The best shape of cluster for the Hubbard model on the maple-leaf lattice at n = 1

Spin-½ electrons move on an infinite two-dimensional lattice with sites A, B, C, D, E and F in each cell. Each cell's bonds, with the far end's cell offset in brackets, are of three types:
  α: A–B, A–F, B–C, C–D, D–E, E–F
  β: A–D(1,0), B–E(0,1), F–C(1,−1)
  γ: A–E(1,0), B–D(1,0), B–F(0,1), C–E(0,1), A–C(1,−1), F–D(1,−1)
Each site has five bonds.

  H = −Σ_bonds t T_ij + Σ_sites U d_i,

with T_ij = Σ_σ (c†_iσ c_jσ + h.c.), n_i = n_i↑ + n_i↓ and d_i = n_i↑ n_i↓. Here t = 1 and U = 4. There is n = 1 electron per site, and e is the ground-state energy per site.

Which of these clusters of four sites gives the highest lower bound on e? Sites are named by position, so B10 is site B of cell (1,0).
  (a) A00 B00 E01 E10
  (b) A00 F00 F01 D10
  (c) A00 B00 F01 C10
  (d) A00 B00 C00 D10
  (e) A00 B00 E01 F01
  (f) A00 B00 E01 D10
  (g) A01 B01 C10 D11
  (h) A00 B00 D10 E10
  (i) A00 B00 F01 D10

Bounds are rounded outwards (lower ones down, upper ones up), and probabilities so that they add up to 1; a tiny safety margin can shift even round values. Gaps come from the printed numbers.

Averaging a ground state over the lattice's symmetries keeps its energy and gives equivalent terms equal means. All sites are equivalent. So if a cluster operator h has the same total coefficient, for each type of term, as one cell of H − μ Σ n_i, then 6e − 6μ = ⟨h⟩, which is at least the lowest level λ of h over all sectors of particle number and Sᶻ. Each bound has its own best μ, and a cluster's means refer to a mixture of the lowest states of h with the right density. A cell has six α bonds, three β bonds and six γ bonds, so with the sites numbered as listed, equal weights are:
cluster | bonds | shape | weight of a bond (α, β, γ) | of a site
(a) | α 12, β 23, γ 14 | path | 6, 3, 6 | 3/2
(b) | α 12, β 14, γ 34 | path | 6, 3, 6 | 3/2
(c) | α 12, β 34, γ 23 | path | 6, 3, 6 | 3/2
(d) | α 12 23, β 14, γ 24 | triangle, one dangling site | 3, 3, 6 | 3/2
(e) | α 12 34, β 23, γ 24 | triangle, one dangling site | 3, 3, 6 | 3/2
(f) | α 12, β 14 23, γ 24 | triangle, one dangling site | 6, 3/2, 6 | 3/2
(g) | α 12, β 14, γ 13 24 | triangle, one dangling site | 6, 3, 3 | 3/2
(h) | α 12 34, β 13, γ 14 23 | two triangles | 3, 3, 3 | 3/2
(i) | α 12, β 14, γ 23 24 34 | two triangles | 6, 3, 2 | 3/2

Upper bounds come from trial states. Uncorrelated sites, filled at random so as to minimize just the on-site terms, have energy 0. A Hartree–Fock state (local spins up to 0.17, hardly any net spin) gives e ≤ −0.8462. Separate strips holding 13/15 of the bonds, in matrix-product states of bond dimension 120, give e ≤ −0.8205. A gap is the distance from a lower bound to −0.8462, relative to the energy 0.8462 gained over the uncorrelated sites.

Each bound is at its best μ. N lists the particle numbers in one optimal mixture, with uncertified probabilities.
cluster | equal weights | optimized weights | gap | N | seconds
(a) | −2.7521 | −2.7149 | 221% | 4 | 0.1
(b) | −3.2386 | −3.2366 | 282% | 4 | <0.1
(c) | −2.7521 | −2.7149 | 221% | 4 | 0.1
(d) | −2.1351 | −1.8052 | 113% | 4 | 0.2
(e) | −2.1351 | −1.9642 | 132% | 4 | 0.2
(f) | −2.3085 | −2.0001 | 136% | 3 (0.166), 4 (0.667), 5 (0.167) | 0.2
(g) | −2.1351 | −1.9642 | 132% | 4 | 0.2
(h) | −1.5722 | −1.4796 | 75% | 4 | 0.1
(i) | −2.0223 | −1.6941 | 100% | 4 | 0.2

Cluster (h) is best either way. Here a cluster with more bonds always gives the better optimized bound. Reweighting helps (d) most, by 0.3299.

The weights of (b), at μ = 0, round to
  h = −6 T_12 − 3 T_14 − 6 T_34 + 9.28 d_1 + 2.72 d_2 + 2.72 d_3 + 9.28 d_4 − 1.64 n_1 + 1.64 n_2 + 1.64 n_3 − 1.64 n_4.
With 0, 1, 2, … electrons the lowest levels are about 0.00, −8.27, −14.85, −17.54, −19.419, −11.54, −2.85, 9.73, 24.00. The proved minimum gives e ≥ −19.4193/6 ≥ −3.2366.

The weights of (i), at μ = 3.22, round to
  h = −6 T_12 − 3 T_14 − 2.1 T_23 − 3.08 T_24 − 0.82 T_34 + 9.05 d_1 + 13.92 d_2 + 0.28 d_3 + 0.75 d_4 − 7.14 n_1 − 10.28 n_2 + 0.07 n_3 − 1.97 n_4.
The levels are about 0.00, −16.40, −28.91, −29.455, −29.489, −29.454, −28.78, −23.78, −14.64. The proved minimum gives e ≥ [−29.4890 + 3.22 × 6]/6 ≥ −1.6949. A separate certificate, not shown, has less rounded coefficients, and its own minimum over all particle numbers gives −1.6941.

For (h), at μ = 2.7, h is the sum over rows of the coefficient times the average of the operators.
operators | equal share | mean at equal shares (uncertified) | optimized coefficient, rounded
d_i, total 24:
  d_1, d_3 | 1/2 | 0.09 | 17.74
  d_2, d_4 | 1/2 | 0.31 | 6.26
n_i, total −16.2:
  n_1, n_3 | 1/2 | 0.74 | −11.8
  n_2, n_4 | 1/2 | 1.26 | −4.4
The terms that leave no choice add −6(T_12 + T_34)/2 − 3 T_13 − 6(T_14 + T_23)/2.
The levels are about 0.00, −12.42, −22.97, −24.75, −25.079, −24.88, −20.86, −14.87, −8.40. The proved minimum gives e ≥ [−25.0794 + 2.7 × 6]/6 = −1.4799. A separate certificate with less rounded coefficients gives −1.4796. Equal weights let ⟨n_2⟩ exceed ⟨n_1⟩ by 0.52, and the optimum brings both to about 1.00.

The gap 0.6334 of (h) splits among the terms of H by the difference of their uncertified means:
term | coefficient per site | mean in the bound | in the best trial state | part of the gap
T_ij on α bonds | −1 | 0.8962 | 0.8144 | 0.0818
T_ij on β bonds | −0.5 | 0.5434 | 0.8786 | −0.1676
T_ij on γ bonds | −1 | 0.8962 | 0.4706 | 0.4256
d_i | 4 | 0.1461 | 0.2195 | 0.2936

Two shapes can share H, each adding its own λ. Pairing (h) with (a), (b), (c), (d), (e), (f), (g) or (i) gains nothing at this precision.

Result: −1.4796 ≤ e ≤ −0.8462, a gap of 75%. The lower bound comes from the separate certificate for cluster (h).

With U set to zero, the optimized bounds become (a) −3.6056, (b) −4.1232, (c) −3.6056, (d) −2.6247, (e) −2.8285, (f) −2.8285, (g) −2.8285, (h) −2.2361 and (i) −2.5026, so the lead is unchanged.